Weighted clusters for the spin-1 bilinear-biquadratic model on a 1/4-depleted triangular lattice, J = (−1, −1, −1), b = 2

Spins 1 sit on an infinite triangular lattice with 1/4 of its sites removed. Its 2D cell has nine sites (A, B1 to B6, C1, C2), and C2(1,−1) is C2 shifted by (1,−1) cells. Each cell's 18 bonds form three symmetry classes:
class 1, J₁ = −1: B1–C2(1,−1), B2–C1, B3–C2, B4–C1(0,−1), B5–C1(−1,0), B6–C2(0,−1) (making three-arm stars)
class 2, J₂ = −1: A–B1, A–B2, A–B3, A–B4, A–B5, A–B6 (making six-arm stars)
class 3, J₃ = −1: B1–B2, B1–B4, B2–B3, B3–B5, B4–B6, B5–B6 (making hexagons)
H = Σ J [Sᵢ·Sⱼ + b (Sᵢ·Sⱼ)²] counts each bond once, with b = 2 and ħ = 1. Bound the ground-state energy per site, e.

Bounds are rounded outwards (lower ones down, upper ones up), and a tiny safety margin can shift even round values. Unless stated otherwise, gaps and percentages come from the printed numbers.

Let c₁, c₂, c₃ be the means of ⟨S·S⟩ over each class and q₁, q₂, q₃ those of ⟨(S·S)²⟩ over each class. Then e = −(2/3)c₁ − (2/3)c₂ − (2/3)c₃ − (4/3)q₁ − (4/3)q₂ − (4/3)q₃. One bond has S·S = −2, −1, 1 at total spin 0, 1, 2, with levels −6, −1, −3. Term by term, e ≥ −2 × 6 = −12.0000.

Any state bounds e from above. These repeat a unit along the given cell vectors, perhaps with commuting or disjoint gates on top, so that interval arithmetic can evaluate them on the infinite lattice.
optimized unit | repeated by | e ≤
nine unentangled spins | (1,0) (0,1) | −8 + 10⁻⁶
one 9-site cluster | (1,0) (0,1) | −8.3302
one 9-site cluster joined by two 3-site gates | (1,0) (0,1) | −8.4207

For Anderson's cluster bound, spread one cell's total couplings, −6 for c₁, −6 for c₂, −6 for c₃, −12 for q₁, −12 for q₂ and −12 for q₃, over the matching terms in a cluster, to make an operator W. Averaged over its symmetry copies, ⟨W⟩ = 9e in the ground state, so e ≥ λ/9 for its lowest eigenvalue λ. The weights can be tuned, and other terms added with weights that cancel over equivalent places, since neither changes that average. These are five of 31 clusters tried with tuned weights, each the best trade-off of bound and simplicity in its size range, except IV, picked as a weaker contrast:
I, B1 with its four neighbours and one further site: B1, A, C2(1,−1), B5, B2, B4
II, a triangle with four of its six neighbours: A, B1, B2, B3, B4, C1, C2(1,−1)
III, B1 with its four neighbours and three further sites: B1, A, C2(1,−1), B5, B2, B4, B6(1,0), B3(1,−1)
IV, a hexagon with two of its eight neighbours: B1, B2, C1, B5(1,0), B6(1,0), C2(1,−1), A, A(1,0)
V, B1 with its four neighbours and five further sites: B1, A, C2(1,−1), B5, B2, B4, B3, B6, B6(1,0), B3(1,−1)

The table has certified lower bounds on e, with the number of free weights in brackets. The gap is from a row's best bound to the best trial state's energy, relative to 3.0874, that state's depth below the infinite-temperature energy −16/3.
cluster | sites | bonds by class | equal weights | tuned weights | added pair terms | added four-site terms | gap | seconds
I | 6 | 1+4+2 | −9.1455 | −8.9512 (4) | −8.9418 (6) | −8.9417 (7) | 17% | 0.3
II | 7 | 2+4+3 | −8.9433 | −8.8282 (4) | −8.8110 (6) | −8.8075 (12) | 13% | 0.7
III | 8 | 3+4+2 | −8.9846 | −8.7563 (6) | −8.7388 (10) | −8.7388 (12) | 10% | 3
IV | 8 | 4+4+2 | −9.0111 | none free | none free | none free | 19% | 0.1
V | 10 | 3+6+6 | −8.8091 | −8.6599 (12) | −8.6305 (22) | not run | 6.8% | 60
On V, tuned weights close 38% of the gap from −8.8091 and added pair terms 7.6%. The 7 sites of II beat the 8 of IV by 0.2036.

Number the sites of V from 1 to 10. Each row's terms share its weight evenly.
for | terms | equal weight | mean in a ground state of that W | tuned weight
c₁ | 1–3 | −2 | −0.395 | −6.5
c₁ | 3–9, 3–10 | −4 | −0.782 | 0.5
c₂ | 1–2 | −1 | −0.227 | −7.6
c₂ | 2–4 | −1 | −0.341 | −3.1
c₂ | 2–5, 2–6 | −2 | −0.344 | 7
c₂ | 2–7, 2–8 | −2 | −0.297 | −2.3
c₃ | 1–5, 1–6 | −2 | −0.387 | −7.5
c₃ | 4–7, 4–8 | −2 | −0.604 | 1.6
c₃ | 5–7, 6–8 | −2 | −0.659 | −0.1
q₁ | 1–3 | −4 | 2.272 | −10
q₁ | 3–9, 3–10 | −8 | 2.752 | −2
q₂ | 1–2 | −2 | 2.153 | −10.4
q₂ | 2–4 | −2 | 2.314 | −3.6
q₂ | 2–5, 2–6 | −4 | 2.314 | 5.7
q₂ | 2–7, 2–8 | −4 | 2.268 | −3.7
q₃ | 1–5, 1–6 | −4 | 2.314 | −12.5
q₃ | 4–7, 4–8 | −4 | 2.556 | 1.5
q₃ | 5–7, 6–8 | −4 | 2.625 | −1
Equal weights let q₁ be 2.272 on 1–3 but 2.752 on the equivalent 3–9. Tuning gives these two terms the weights −10 and −1.0, and both means become 2.468 in a mixture of the tuned W's lowest states. For total Sᶻ = 0, 1, 2, 3, 4, W's lowest levels are −77.9520, −77.8506, −77.7398, −77.2319, −76.4965, and no other sector goes below the least of them. With these rounded weights, interval Cholesky factorization proves W ≥ −77.9521, so e ≥ −8.6614. The table's −8.6599 comes from a separate certificate, with the weights tuned to seven decimals.

That optimum still tells apart operators that the lattice makes equivalent. Added terms equalize the sets (a), (b) and (c) in turn, each the best of up to four tried, using seven of the ten further free weights.
set | added terms | mean just before its turn | weight
(a) | (S·S)² on 1–7, 1–8 | 1.981 | −7.3
(a) | (S·S)² on 4–5, 4–6 | 2.003 | 2.61
(a) | (S·S)² on 5–6 | 2.099 | 3.11
(a) | (S·S)² on 7–8 | 2.142 | 1.58
(b) | S·S on 1–7, 1–8 | −0.078 | −6.11
(b) | S·S on 4–5, 4–6 | −0.053 | 2.09
(b) | S·S on 5–6 | −0.030 | 2.52
(b) | S·S on 7–8 | −0.030 | 1.5
(c) | (S·S)² on 1–9, 1–10 | 2.010 | −0.38
(c) | (S·S)² on 9–10 | 2.133 | 0.38
The 18 earlier weights are now −4.1, −1.9, −4.54, −2.94, 0.19, 1.29, −6.26, 0.14, 0.12, −8.17, −3.83, −7.27, −3.71, −1.07, 0.05, −11.94, −0.14, 0.08. With this rounding, W ≥ −77.7613, so e ≥ −8.6402, a gain of 0.0212. With unrounded weights, the three steps bring 24%, 67% and 10% of the gain (101% in all, owing to rounding). The table's −8.6305 comes from a separate certificate, with all 22 free weights tuned to seven decimals.

The best lower bound is the table's entry for V with added pair terms, whose certificate isn't printed. So −8.6305 ≤ e ≤ −8.4207, which is 0.4207 to 0.6305 below the unentangled state's −8. Diagonalizing 9 sites with periods (1,0) (0,1) gives an uncertified −8.6035.
uncertified mean | optimum of cluster V | best trial state | difference × coefficient in e
c₁ | −0.4765 | −0.3862 | −0.0602
c₂ | −0.2971 | −0.2729 | −0.0161
c₃ | −0.4396 | −0.3766 | −0.0420
q₁ | 2.4303 | 2.2798 | 0.2007
q₂ | 2.2584 | 2.2317 | 0.0356
q₃ | 2.3906 | 2.3219 | 0.0916
The last column adds up to 0.2096, which differs from cluster V's gap of 0.2098 owing to rounding.

Retuning cluster III, without added terms, at other values of b gives these bounds, beside some of its uncertified means:
b | e ≥ | q₁ | q₂ | q₃
0.5 | −3.0001 | 1.00 | 1.00 | 1.00
1 | −4.0001 | 1.79 | 1.79 | 1.79
1.5 | −6.3510 | 2.36 | 2.37 | 2.42
2.5 | −11.1866 | 2.50 | 2.39 | 2.42
3 | −13.6306 | 2.54 | 2.39 | 2.42
4 | −18.5384 | 2.56 | 2.39 | 2.42
Used as a trial state at another b, the original ground state has energy e + (−(2/3)q₁ − (2/3)q₂ − (2/3)q₃)(b − 2), which can't be below that row's bound. Since e ≤ −8.4207, b = 4 gives (2/3)q₁ + (2/3)q₂ + (2/3)q₃ ≤ (−18.5384 + 8.4207)/(−2) ≤ 5.059 and b = 1 gives (2/3)q₁ + (2/3)q₂ + (2/3)q₃ ≥ (−4.0001 + 8.4207)/1 ≥ 4.420.